He⁺ in a spherical cavity with a screening cloud: Temple and Lehmann bounds

In atomic units, H = −½∇² − 2/r + 0.6 − 0.008r² acts in the 3D continuum region r < 5, with ψ = 0 at r = 5. The terms after the first two are the potential of a uniform cloud of charge −2 that fills the ball. Enclose E, the lowest level with ℓ = 3. Levels are counted within that sector.

Bounds, including intermediate ones, are rounded outwards (lower ones down, upper ones up). Gaps and percentages come from the printed numbers.

If E < ρ ≤ E₂, the second level, then (H − E)(H − ρ) ≥ 0. That gives Temple's E ≥ ⟨H⟩ − variance/(ρ − ⟨H⟩) whenever ⟨H⟩ < ρ. The terms 0.6 − 0.008r² are at least 0.4. Removing the wall at r = 5 lowers every level, to the Coulomb level n = 3 + 2 = 5, so E₂ ≥ −2²/(2·5²) + 0.4 = 0.3200. A share 0.24 of the kinetic energy holds −2/r above its level n = 4, −0.125/0.24. The other 0.76 sees the empty cavity, whose second level exceeds 2.17, so E₂ ≥ 0.76·2.17 − 0.125/0.24 + 0.4 ≥ 1.528. The tangent 2/r ≤ (75/32)/r² + 32/75 turns the empty cavity's Bessel order 7/2 into 11/4. That function's second positive zero exceeds 9.429, so E₂ ≥ 9.429²/50 − 32/75 + 0.4 ≥ 1.751. Rounding down, take ρ = 1.7.

Put r = 5x and write the radial function as r³ f(x). On 0 < x < 1,
  Hf = [−x f″ − 8f′ − (20 − 30x + 10x³)f]/(50x).
The measure is x⁸ dx, and f needs f(1) = 0. The first three basis functions are
  f₁ = 1 − x,  Hf₁ = −(6/25)/x + 1 − (3/5)x − (1/5)x² + (1/5)x³
  f₂ = x − x²,  Hf₂ = −(4/25)/x − 1/25 + x − (3/5)x² − (1/5)x³ + (1/5)x⁴
  f₃ = x² − x³,  Hf₃ = −9/25 + (1/5)x + x² − (3/5)x³ − (1/5)x⁴ + (1/5)x⁵
i, j | ⟨fᵢ, fⱼ⟩ | ⟨fᵢ, Hfⱼ⟩ | ⟨Hfᵢ, Hfⱼ⟩
1, 1 | 1/495 | 269/128700 | 39157/11261250
1, 2 | 1/660 | 1273/750750 | 44323/12870000
2, 2 | 1/858 | 3247/2252250 | 550811/153153000
1, 3 | 1/858 | 526/375375 | 290249/85085000
2, 3 | 1/1092 | 7429/6006000 | 377357/102102000
3, 3 | 1/1365 | 11171/10210200 | 1419346/363738375

Alone, f₁ has ⟨H⟩ = 269/260 ≈ 1.035 and variance 0.6508. Subtracting 0.6508/0.665 ≈ 0.979 gives E ≥ 0.056.
The 2×2 secular equation 1194375ε² − 4265450ε + 2801966 = 0 has roots 0.86774 and 2.7036 (rounded up), so E ≤ 0.86774. Lehmann's vector, which maximizes the Temple bound, is near
  f = 6f₁ − 5f₂ = 6 − 11x + 5x²,
  Hf = −(16/25)/x + 31/5 − (43/5)x + (9/5)x² + (11/5)x³ − x⁴,
with ⟨H⟩ = 4301/4935 ≈ 0.8715 and variance 0.01219. Subtracting 0.01219/0.8285 ≈ 0.0147 gives E ≥ 0.8568.
The 3×3 secular equation ε³ − 8.295980ε² + 17.11785ε − 9.235969 ≈ 0 has roots 0.86283, 1.9535 and 5.4798 (rounded up), so E ≤ 0.86283. Lehmann's vector is near
  f = 132f₁ − 187f₂ + 68f₃ = 132 − 319x + 255x² − 68x³,
  Hf = −(44/25)/x + 115 − (1263/5)x + (769/5)x² + 23x³ − 51x⁴ + (68/5)x⁵,
with ⟨H⟩ = 846398/980925 ≈ 0.86285700 and variance 6.256e-5. Subtracting 6.256e-5/0.8371 ≈ 0.00007473 gives E ≥ 0.8627822.

More polynomials close the gap, which is given relative to Δ = E₂ − E ≈ 1.07:
functions | Ritz upper | Temple with Ritz's vector | Lehmann lower | gap/Δ | seconds
1 | 1.04 | 0.05 | 0.05 | 0.93 | 0.001
2 | 0.8678 | 0.8239 | 0.8582 | 0.0090 | 0.003
3 | 0.862826 | 0.862671 | 0.862787 | 3.6e-5 | 0.004
4 | 0.862816511 | 0.862816372 | 0.862816454 | 5.3e-8 | 0.005

The lower bound that each floor gives, with three functions (the last is min Hψ/ψ for a polynomial with one node):
floor | ρ | Lehmann
free atom | 0.32 | no bound
shared kinetic energy | 1.528 | 0.8627707
inverse-square tangent | 1.751 | 0.8627919
local energy | 1.93 | 0.8628138
At ρ = 1.7, raising the lower bound from 0.862787 to 0.862816454 closes 76% of the 3-function gap.

The sector's lowest level of H + g/r is concave in g, with slope ⟨1/r⟩. Local-energy bounds put it above 0.89447 at g = 0.1, above 0.83104 at g = −0.1 and below 0.86282 at g = 0. The two chords give 0.3165 ≤ ⟨1/r⟩ ≤ 0.3178.